Sobolev-type inequalities for a Coulomb-plus-quadratic potential in four dimensions

(a) A particle in four dimensions has H = −∇² + V with V = r²/2 − 10/r (ħ²/2m = 1). E₀ is its lowest energy with angular momentum ℓ = 2. Bound E₀ from below by integrals over the classically allowed region.
(b) As in (a), with V = 9r² − 10/r.

Bounds are rounded outwards (lower ones down, upper ones up), and integrals are rounded up. Gaps and percentages come from the rounded numbers as printed.

(a) Writing ψ = r²Yf(r), with Y a spherical harmonic, makes f a radial function in 8 dimensions, with ∇²f = f″ + 7f′/r and weight r⁷.

On the line, a well −v binds with energy at most κ², where κ^(2p − 1) = Cₚ∫vᵖ, C₁ = 1/2, C₂ = 3/16 and C₃ = 5/36 (Keller's sharp form of Sobolev's inequality). In the variable ln r, H ≥ μ says that the well r²(μ − V) binds with κ ≤ 3. V increases, so for μ = V(R) it is enough that Cₚ∫r^(2p − 1)(μ − V)ᵖ dr over (0, R) is at most 3^(2p − 1).

With r = Rs, μ − V = a(1 − s²) + b(1/s − 1), where a = R²/2 and b = 10/R. Let Iₚ = ∫r^(2p − 1)(μ − V)ᵖ over (0, R).

I₁ = R²(a/4 + b/2) = R⁴/8 + 5R. At R = 1.1, with each term rounded up, that is at most 0.184 + 5.5 = 5.684, within the allowed 6, so E₀ ≥ (1/2)·1.1² − 10/1.1 = −18669/2200 > −8.486.

I₂ = R⁴(a²/24 + ab/10 + b²/12) = R⁸/96 + R⁵/2 + 25R²/3. At R = 2.62, with each term rounded up, that is at most 23.2 + 61.8 + 57.3 = 142.3, within the allowed 144, so E₀ ≥ (1/2)·2.62² − 10/2.62 > −0.385.

I₃ = R⁶(a³/120 + 11a²b/420 + 9ab²/280 + b³/60) = R¹²/960 + 11R⁹/168 + 45R⁶/28 + 50R³/3. At R = 2.73, with each term rounded up, that is at most 179 + 552 + 666 + 340 = 1737, within the allowed 8748/5, so E₀ ≥ (1/2)·2.73² − 10/2.73 > 0.063.

Upper bound. The mean energy of any trial state is at least E₀. Take f = φ = r e^(−11r/4), so that f′/φ = 1/r − 11/4. Averaging over the normalized φ², ⟨rⁿ⁺¹⟩/⟨rⁿ⟩ = 2(n + 10)/11, so ⟨1/r²⟩ = 121/288, ⟨1/r⟩ = 11/18 and ⟨r²⟩ = 40/11. Then
  kinetic = ⟨121/16 − 11/(2r) + 1/r²⟩ = 121/16 − 121/36 + 121/288 = 1331/288
  potential = ⟨r²/2 − 10/r⟩ = 20/11 − 55/9 = −425/99
and E₀ ≤ 1331/288 − 425/99 = 347/1056 < 0.329.

So 0.063 ≤ E₀ ≤ 0.329, a gap of 5.5% of the kinetic energy (4.82). Numerically (uncertified) E₀ ≈ 0.3007. On the same scale the lower bounds −8.486, −0.385 and 0.063 miss it by 182%, 14% and 4.9%, and the upper by 0.59%.

(b) With r = Rs, μ − V = a(1 − s²) + b(1/s − 1), where a = 9R² and b = 10/R.

I₁ = R²(a/4 + b/2) = 9R⁴/4 + 5R. At R = 0.9, with each term rounded up, that is at most 1.477 + 4.5 = 5.977, within the allowed 6, so E₀ ≥ 9·0.9² − 10/0.9 = −3439/900 > −3.83.

I₂ = R⁴(a²/24 + ab/10 + b²/12) = 27R⁸/8 + 9R⁵ + 25R²/3. At R = 1.45, with each term rounded up, that is at most 66 + 57.7 + 17.6 = 141.3, within the allowed 144, so E₀ ≥ 9·1.45² − 10/1.45 > 12.02.

I₃ = R⁶(a³/120 + 11a²b/420 + 9ab²/280 + b³/60) = 243R¹²/40 + 297R⁹/14 + 405R⁶/14 + 50R³/3. At R = 1.475, with each term rounded up, that is at most 645 + 702 + 298 + 54 = 1699, within the allowed 8748/5, so E₀ ≥ 9·1.475² − 10/1.475 > 12.80.

Upper bound. The state f = e^(−a²r²/2) has ⟨rⁿ⁺²⟩/⟨rⁿ⟩ = (n + 8)/(2a²) and ⟨r⟩ = 35√π/(32a), and kinetic energy 4a². So ⟨H⟩ = 4a² + 36/a² − 25√π·a/8, which has a minimum near a = 1.93, and a = 19/10 gives E₀ ≤ 361/25 + 3600/361 − 95√π/16 < 13.89.

So 12.80 ≤ E₀ ≤ 13.89, a gap of 7.2% of the kinetic energy (15.1). Numerically (uncertified) E₀ ≈ 13.789. On the same scale the lower bounds −3.83, 12.02 and 12.80 miss it by 117%, 12% and 6.5%, and the upper by 0.67%.